Ground-space overlaps and the gap of a 5-state chain with a matrix-product ground state

On an infinite chain with the states |0⟩, |1⟩, |2⟩, |3⟩, |4⟩, Ω has amplitudes ⋯A(s₁)A(s₂)⋯, where
A(0) = [[0,1,0], [−1,0,−1], [0,1,0]]
A(1) = [[1,0,1], [0,0,0], [−1,0,0]]
A(2) = [[0,0,0], [1,0,1], [0,1,0]]
A(3) = [[0,1,0], [0,0,−1], [0,0,0]]
A(4) = [[0,0,0], [0,1,0], [−1,0,−1]]
In H = Σhᵢ, each h projects 2 adjacent sites on the kernel of their density matrix in Ω. Bound the bulk gap Δ.

All bounds are rounded outwards (lower ones down, upper ones up). Percentages come from the printed bounds.

The entries of A(s₁)A(s₂) give the 2-site states that occur in Ω:
(1,1): −|00⟩ + |02⟩ − |14⟩ − |30⟩ + |32⟩
(1,2): |04⟩ + 2|10⟩ + |12⟩ + |13⟩ + |34⟩
(1,3): −|00⟩ + |02⟩ − |03⟩ + |11⟩ − |14⟩ − |30⟩ + |32⟩ − |33⟩
(2,1): |04⟩ − |24⟩ + |31⟩ + |34⟩ − |40⟩ + |42⟩
(2,2): −2|00⟩ − |02⟩ − |03⟩ + 2|20⟩ + |22⟩ + |23⟩ − |30⟩ − |32⟩ + |44⟩
(2,3): −|01⟩ + |04⟩ + |21⟩ − |24⟩ + |34⟩ − |40⟩ + |42⟩ − |43⟩
(3,1): −|00⟩ + |02⟩ − |11⟩ − |20⟩ + |22⟩ + |44⟩
(3,2): |04⟩ − |10⟩ − |13⟩ + |24⟩ − 2|40⟩ − |42⟩ − |43⟩
(3,3): −|00⟩ + |02⟩ − |03⟩ − |11⟩ − |20⟩ + |22⟩ − |23⟩ − |41⟩ + |44⟩
They span 9 of 25 dimensions. Products of length 2 span all 3×3 matrices and 3 sites have exactly 9 zero-energy states. So on any longer stretch those differ only by their end indices, and Ω is the infinite chain's only one.

Lower bounds. Let εₘ be the least nonzero level of m consecutive terms with open ends. Terms more than 1 apart commute, so their products are ≥ 0, and ‖h‖ ≤ 1. Squaring the block and adding its translates, as Knabe did, then gives Δ ≥ (mεₘ − 1)/(m − 1), which no length below makes positive. A semidefinite program also looks for a γ for which H² − γH splits into positive m-term pieces and positive distant products, so Δ ≥ γ.
m | largest matrix | εₘ ≥ | unknowns in the program | γ | seconds
2 | 63 | 0.1106 | 72 | fails (≈ −0.31) | 0.09
3 | 313 | 0.1160 | – | not run | 0.1

The transfer map E(X) = ΣA(s)XA(s)ᵀ is [[1,1,2,1,1], [−1,0,1,−1,0], [2,2,1,2,3], [−1,−1,1,0,0], [2,1,2,1,1]] on X₁₁,X₁₃,X₂₂,X₃₁,X₃₃ and [[0,−1,−2,0], [−1,0,0,−2], [0,−1,−1,0], [−1,0,0,−1]] on X₁₂,X₂₁,X₂₃,X₃₂. From (x − 1)(x² + 2x − 1)(x² + 1)(x⁴ − 2x³ − 14x² − 10x − 7) = 0 its top eigenvalue is λ = 5.148, with left eigenvector L = [[1,0,0.9059], [0,1.589,0], [0.9059,0,1.391]] and right R = [[1,0,0.06672], [0,1.410,0], [0.06672,0,1.194]]. The next in modulus is −2.48, so the correlation length is 1.37.

Inner products of n-site ground states are entries of Eⁿ, here block by block:
E²: [[5,5,8,5,8], [2,2,−2,1,2], [6,5,15,5,8], [2,1,−2,2,2], [6,6,10,6,9]]; [[1,2,2,2], [2,1,2,2], [1,1,1,2], [1,1,2,1]]
E³: [[27,24,44,24,37], [−1,−1,9,−2,−2], [42,39,53,39,59], [−1,−2,9,−1,−2], [32,29,52,29,45]]; [[−4,−3,−4,−6], [−3,−4,−6,−4], [−3,−2,−3,−4], [−2,−3,−4,−3]]
They fix δ = ‖G_XY G_YZ − G_XYZ‖, where G projects on the zero-energy states of adjacent stretches X, Y, Z. Following Fannes, Nachtergaele and Werner, cover the chain by blocks XY of m terms, s = |X| = |Z| sites apart. Each is at least εₘ(1 − G), and those projectors add up to an operator with gap at least 1 − 2δ. Averaging over the s placements gives Δ ≥ (s/m)εₘ(1 − 2δ):
2+1+2 sites: δ ≤ 0.728, no bound
2+2+2 sites: δ ≤ 0.255, Δ ≥ (2/3)·0.1160·0.49 ≥ 0.0378
Nachtergaele's martingale method instead sorts an excitation by the leftmost site Z at which it leaves the ground space. If YZ has n sites and m terms, X is infinite and δ√n < 1, then Δ ≥ εₘ(1 − δ√n)²/m:
∞+2+1 sites: δ ≤ 0.264, δ√3 ≤ 0.458, Δ ≥ 0.1106·0.542²/2 ≥ 0.0162
∞+3+1 sites: δ ≤ 0.127, δ√4 ≤ 0.254, Δ ≥ 0.1160·0.746²/3 ≥ 0.0215

One site has density matrix [[0.372,0,−0.018,0.181,0], [0,0.069,0,0,−0.024], [−0.018,0,0.219,−0.028,0], [0.181,0,−0.028,0.128,0], [0,−0.024,0,0,0.212]]. A single mode Σₓe^(ikx)(Oₓ − ⟨O⟩)Ω is orthogonal to Ω, so Δ is at most its energy f/S, where f and S are the Fourier sums over all x of ⟨O₀†HOₓ⟩ and of the connected Cₓ = ⟨O₀†Oₓ⟩. Cₓ and S come from unrounded values. The 9 best distinct bounds from the |s⟩⟨t|, with k the best multiple of π/2 or π/3 for each O:
O | ⟨O⟩ | C₀, C₁, C₂ | f | k | S | Δ ≤
|0⟩⟨2| | −0.0178 | 0.219, −0.0741, 0.0381 | 0.2155 − 0.03805 cos k | π | 0.5150 | 0.493
|0⟩⟨4| | 0 | 0.212, −0.0764, 0.0403 | 0.195 − 0.0403 cos k | π | 0.514 | 0.458
|2⟩⟨0| | −0.0178 | 0.372, −0.0741, 0.0381 | 0.401 − 0.0613 cos k | π | 0.668 | 0.693
|2⟩⟨3| | −0.0281 | 0.127, −0.0262, 0.00677 | 0.1579 − 0.03457 cos k | π | 0.2093 | 0.920
|2⟩⟨4| | 0 | 0.212, −0.0425, −0.00773 | 0.2185 − 0.08783 cos k | π/2 | 0.2281 | 0.958
|3⟩⟨2| | −0.0281 | 0.218, −0.0262, 0.00677 | 0.2529 − 0.01980 cos k | π | 0.3003 | 0.909
|3⟩⟨4| | 0 | 0.212, −0.0247, 0.00812 | 0.253 − 0.00627 cos k | π | 0.290 | 0.895
|4⟩⟨0| | 0 | 0.372, −0.0764, 0.0403 | 0.4251 − 0.04465 cos k | π | 0.6745 | 0.697
|4⟩⟨3| | 0 | 0.128, −0.0247, 0.00812 | 0.15711 − 0.024069 cos k | π | 0.20613 | 0.879
Optimizing a plane wave of one tensor that replaces the A's on 1, 2, 3 sites (36, 180, 900 parameters, 5 s) gives Δ ≤ 0.165, 0.152, 0.151 at k = π.

So 0.0378 ≤ Δ ≤ 0.151, a width of 75% of the upper bound. Overlapping blocks reach 25% of the upper bound, and the martingale method 14%.